An electron in a layer with a Coulomb-like wall potential and an electric field: Temple and Lehmann bounds

In effective atomic units, H = −½ d²/dz² − 0.5/z + 0.02z acts in the 1D continuum region 0 < z < 6, with ψ = 0 on both walls. The electric force is 0.02, towards the left wall. Enclose E, the lowest level.

Bounds, including intermediate ones, are rounded outwards (lower ones down, upper ones up). Gaps and percentages come from the printed numbers.

If E < ρ ≤ E₂, the second level, then (H − E)(H − ρ) ≥ 0. That gives Temple's E ≥ ⟨H⟩ − variance/(ρ − ⟨H⟩) whenever ⟨H⟩ < ρ. The term 0.02z is at least 0. Removing the wall at z = 6 lowers every level, to the Coulomb level n = 2, so E₂ ≥ −0.5²/(2·2²) = −0.03125. A share 0.48 of the kinetic energy holds −0.5/z above its level n = 1, −0.125/0.48. The other 0.52 sees the empty cavity, whose second level exceeds 0.5483, so E₂ ≥ 0.52·0.5483 − 0.125/0.48 ≥ 0.02469. The tangent 0.5/z ≤ (1/8)/z² + 1/2 turns the empty cavity's Bessel order 1/2 into 0. That function's second positive zero exceeds 5.52, so E₂ ≥ 5.52²/72 − 1/2 = −0.07680. For a higher floor, a polynomial with one node whose local energy Hψ/ψ is proved to exceed 0.34 shows that E₂ does too. Take ρ = 0.34.

Put z = 6x and write ψ = f(x). On 0 < x < 1,
  Hf = [−25x f″ − (150 − 216x²)f]/(1800x).
The measure is dx, and f needs f(0) = 0 and f(1) = 0. The first three basis functions are
  f₁ = x − x²,  Hf₁ = −1/18 + (1/12)x + (3/25)x² − (3/25)x³
  f₂ = x² − x³,  Hf₂ = −1/36 + (1/12)x² + (3/25)x³ − (3/25)x⁴
  f₃ = x³ − x⁴,  Hf₃ = −(1/12)x + (1/12)x² + (1/12)x³ + (3/25)x⁴ − (3/25)x⁵
i, j | ⟨fᵢ, fⱼ⟩ | ⟨fᵢ, Hfⱼ⟩ | ⟨Hfᵢ, Hfⱼ⟩
1, 1 | 1/30 | −17/54000 | 22613/28350000
1, 2 | 1/60 | 257/378000 | 5443/7560000
2, 2 | 1/105 | 89/75600 | 331/405000
1, 3 | 1/105 | 1/1400 | 1843/3240000
2, 3 | 1/168 | 3/2800 | 22909/28350000
3, 3 | 1/252 | 37/36000 | 197173/207900000

Alone, f₁ has ⟨H⟩ = −17/1800 ≈ −0.00944 and variance 0.02384. Subtracting 0.02384/0.3494 ≈ 0.06823 gives E ≥ −0.0777.
The 2×2 secular equation 472500ε² − 161700ε − 9917 = 0 has roots −0.053092 and 0.39532 (rounded up), so E ≤ −0.053092. Lehmann's vector, which maximizes the Temple bound, is near
  f = 2f₁ − f₂ = 2x − 3x² + x³,
  Hf = −1/12 + (1/6)x + (47/300)x² − (9/25)x³ + (3/25)x⁴,
with ⟨H⟩ = −353/9600 ≈ −0.0368 and variance 0.01345. Subtracting 0.01345/0.3768 ≈ 0.0357 gives E ≥ −0.0725.
The 3×3 secular equation ε³ − 1.44389ε² + 0.308304ε + 0.0242690 ≈ 0 has roots −0.060722, 0.34452 and 1.1602 (rounded up), so E ≤ −0.060722. Lehmann's vector is near
  f = 19f₁ − 38f₂ + 20f₃ = 19x − 57x² + 58x³ − 20x⁴,
  Hf = −(1/12)x + (39/50)x² − (388/75)x³ + (174/25)x⁴ − (12/5)x⁵,
with ⟨H⟩ = −8829/188600 ≈ −0.04681 and variance 0.005729. Subtracting 0.005729/0.3868 ≈ 0.01481 gives E ≥ −0.0617.

More polynomials close the gap, which is given relative to Δ = E₂ − E ≈ 0.402:
functions | Ritz upper | Temple with Ritz's vector | Lehmann lower | gap/Δ | seconds
1 | −0.009 | −0.078 | −0.078 | 0.17 | 0.001
2 | −0.053 | −0.086 | −0.073 | 0.050 | 0.002
3 | −0.06072 | −0.06373 | −0.06152 | 0.0020 | 0.003
4 | −0.0610186 | −0.0610717 | −0.0610243 | 1.4e-5 | 0.004
6 | −0.061021330 | −0.061021514 | −0.061021411 | 2.0e-7 | 0.008
8 | −0.0610213334489 | −0.0610213334546 | −0.0610213334511 | 5.5e-12 | 0.01

The lower bound that each floor gives, with three functions:
floor | ρ | Lehmann
free atom | −0.03125 | −0.096184
shared kinetic energy | 0.02469 | −0.072729
inverse-square tangent | −0.0768 | no bound
local energy | 0.34 | −0.061513
At ρ = 0.34, raising the lower bound from −0.06152 to −0.0610213334511 closes 62% of the 3-function gap.

Local-energy bounds on the same level as the outer wall moves:
outer wall's z | lower | upper
4.2 | −0.01045 | −0.01044
5.4 | −0.05259 | −0.05258
6 | −0.06103 | −0.06102
7.8 | −0.06970 | −0.06969